The spin of five strongly repelling electrons on a seven-site cluster with 10 bonds

The seven sites have one orbital each, and the 10 bonds are 1–2–3–4, 1–4, 1–5, 1–6, 1–7, 2–6, 2–7 and 3–5. The Hamiltonian is H = −t Σ hᵢⱼ + U Σ nᵢ↑nᵢ↓, where hᵢⱼ = Σσ (c†ᵢσ cⱼσ + h.c.) hops along a bond. Here t = 1, so energies are in units of t.

This finite Hubbard model holds five electrons, and E(S) is its lowest energy with total spin S. Which spin does the ground state have at large U, and from which U on can that be proved?

Each U that suffices for the proof is rounded up, as are bounds marked ≤. Ratios come from the printed numbers.

The one-electron levels are −3.13902, −1.04953, 0 (three times), 1.72481 and 2.46375. The fully polarized state fills the lowest five, for an energy of −4.1886 at any U. Let T be the hopping, P project on states with no doubly occupied site, and Q = 1 − P. At U = ∞ only PTP is left.

S | multiplets in P | in Q | lowest of T | lowest of PTP
1/2 | 105 | 385 | −8.3771 | −4.26477
3/2 | 84 | 140 | −7.3276 | −4.30212
5/2 | 21 | 0 | −4.1886 | −4.18856

The quartet wins at U = ∞, and since that state feels no repulsion, its energy E* ≈ −4.30212 is an upper bound at every U. For another spin, let γ be the height of PTP above E*, and κ the depth of T below E*, so that Q(H − E*)Q ≥ U − κ. With B = QTP, the Schur complement shows that this spin lies above E* once U > κ + ‖B(PTP − E*)⁻¹B†‖, and more crudely once U > κ + ‖B‖²/γ. For S = 1/2 the crude value is about 4.0750 + 19.94/0.03735. Keeping all of QHQ gives the exact U at which the spin passes E*. Each value is rounded up and verified (0.1 s in all), and covers every larger U. S = 5/2 has no states in Q, and stays above E*.

S | κ | γ | ‖B‖² | U that suffices: crude | with the resolvent | with all of QHQ
1/2 | 4.0750 | 0.03735 | 19.94 | 538 | 309 | 303

So the ground state is a quartet for every U ≥ 303. The crude test asks for 1.78 times that, and the resolvent for 1.02 times. The quartet's own energy is lower at finite U, and an upper bound found at one U holds for all smaller U. Using it in place of E* extends the proof a step at a time.

from U | E(3/2) ≤ | first other spin to reach it | proved down to U
303 | −4.3298 | 1/2 | 173
173 | −4.3505 | 1/2 | 131
131 | −4.3659 | 1/2 | 111
111 | −4.3774 | 1/2 | 99.4
99.4 | −4.3861 | 1/2 | 92.2
92.2 | −4.3926 | 1/2 | 87.5
87.5 | −4.3975 | 1/2 | 84.2

Together these prove S = 3/2 for all U ≥ 84.2, and one more step would gain under 3%. Uncertified values of E(S) − E*, for the spins that depend on U, are:

U | S = 1/2 | S = 3/2
10 | −1.013 | −0.899
20 | −0.516 | −0.469
50 | −0.184 | −0.167
100 | −0.075 | −0.084
200 | −0.019 | −0.042
500 | 0.015 | −0.017
1000 | 0.026 | −0.008

Other electron numbers N < 7 go the same way.

N | E* | other S | κ | γ | ‖B‖² | U with the resolvent | with all of QHQ
2 | −5.0567 (S = 0) | 1 | −0.8682 | 0.8682 | 0.00 | 0 | 0
3 | −5.3839 (S = 1/2) | 3/2 | −1.1954 | 1.1954 | 0.00 | 0 | 0
4 | −5.3240 (S = 0) | 1 | 2.0036 | 0.2185 | 15.38 | 45.9 | 40.3
4 | the same | 2 | −1.1355 | 1.1355 | 0.00 | 0 | 0
6 | −2.9470 (S = 1) | 0 | 5.4301 | 0.1050 | 22.08 | 156 | 150
6 | the same | 2 | 4.3806 | 0.0550 | 15.17 | 231 | 226
6 | the same | 3 | −0.4833 | 0.4833 | 0.00 | 0 | 0